The second electron miniband of an InGaAs-based superlattice with three layers in 8.5 nm

At zero in-plane momentum, an electron's envelope u(z) has H = −(d/dz) p (d/dz) + V, with p = (38.1/m) meV nm² for a relative mass m. These model layers repeat without end:

layer | material | d (nm) | V (meV) | m
1 | In0.52Al0.48As | 3 | 520 | 0.075
2 | In0.53Ga0.47As | 2.5 | 0 | 0.043
3 | InP | 3 | 240 | 0.08

Enclose miniband 2 for all Bloch vectors, in meV.

All bounds are rounded outwards (lower ones down, upper ones up). Widths, gaps and percentages come from the printed bounds.

A free (Neumann) cut lets u jump, so it can only lower the levels. A hard (Dirichlet) one forces u = 0, and can only raise them. Neither leaves any dependence on the Bloch vector. Cutting all three interfaces leaves boxes with levels V + p(jπ/d)², from j = 0 if free and j = 1 if hard. Here p ≈ 508.00, 886.05, 476.25 and pπ²/d² ≈ 557.08, 1399.2, 522.27. Rounded outwards, the free levels start 0, 240, 520 and the hard ones 763, 1078, 1400.

Each level is certified by a count. A layer's solution with end values u and w gives ⟨H − E⟩ = a(u² + w²) − 2buw, where q = √(|E − V|/p), a = pq cot qd and b = pq/sin qd (hyperbolic if E < V). Adding these forms gives an exact Schur complement, a cyclic matrix in which neighbouring interfaces couple by −b (the last by +b if u is antiperiodic). So the levels below E number Σ ⌊qd/π⌋, over layers with E > V, plus that matrix's negative pivots (Wittrick–Williams).

By Floquet theory the bottom of miniband 2 is the second antiperiodic level. At E = 442.6, with p and q unrounded in the later columns:

layer | E − V | q | qd | a | b
1 | −77.4 | 0.3903 | 1.171 | 240.47 | 136.04
2 | 442.6 | 0.7068 | 1.767 | −124.42 | 638.47
3 | 202.6 | 0.6522 | 1.957 | −126.20 | 335.28

From the interface before layer 1, the diagonal is 114.27, 116.05, −250.62 and the corner entry 335.28. These rounded entries have pivots 114, −45.9, 13.2, of the same signs as the exact ones, so the count is 0 + 1 = 1 and the bottom is above 442.6.

The top of miniband 2 is the second periodic level. At E = 525.5:

layer | E − V | q | qd | a | b
1 | 5.5 | 0.1041 | 0.312 | 163.80 | 172.11
2 | 525.5 | 0.7701 | 1.925 | −252.57 | 727.60
3 | 285.5 | 0.7743 | 2.323 | −344.88 | 504.89

From the interface before layer 1, the diagonal is −181.08, −88.77, −597.45 and the corner entry −504.89. These rounded entries have pivots −181, 74.8, −9.9, of the same signs as the exact ones, so the count is 0 + 2 = 2 and the top is below 525.5.

Bisecting on the same count gives the levels for each choice of cut:

cut at | bottom ≥ | top ≤ | excess over the last row's width | time
every interface | 240 | 1078 | 912% | –
middle of layer 1 only | 435.7 | 531.5 | 16% | 21 ms on average
middle of layer 2 only | 250 | 719 | 466% | –
middle of layer 3 only | 382 | 668 | 245% | –
no cut | 442.63 | 525.44 | – | 19 ms

The free cut in layer 1 loses about 6.9 at the bottom. Adding γu² just after it and subtracting γu² just before it changes nothing in the uncut crystal, but makes the bound 440.88 at γ = −52, 442.62 at γ = −100 and 433.34 at γ = −210 meV nm. These γ are chosen from the uncut crystal's edge state, as about half, once and twice its p(du/dz)/u ≈ −104 there.

With no cut, the bottom is also at most 442.64 and the top at least 525.43, so the width lies in [82.79, 82.81]. Miniband 1 ends in [200.02, 200.03], so the gap below lies in [242.60, 242.62]. Miniband 3 starts in [719.04, 719.05], so the gap above lies in [193.60, 193.62].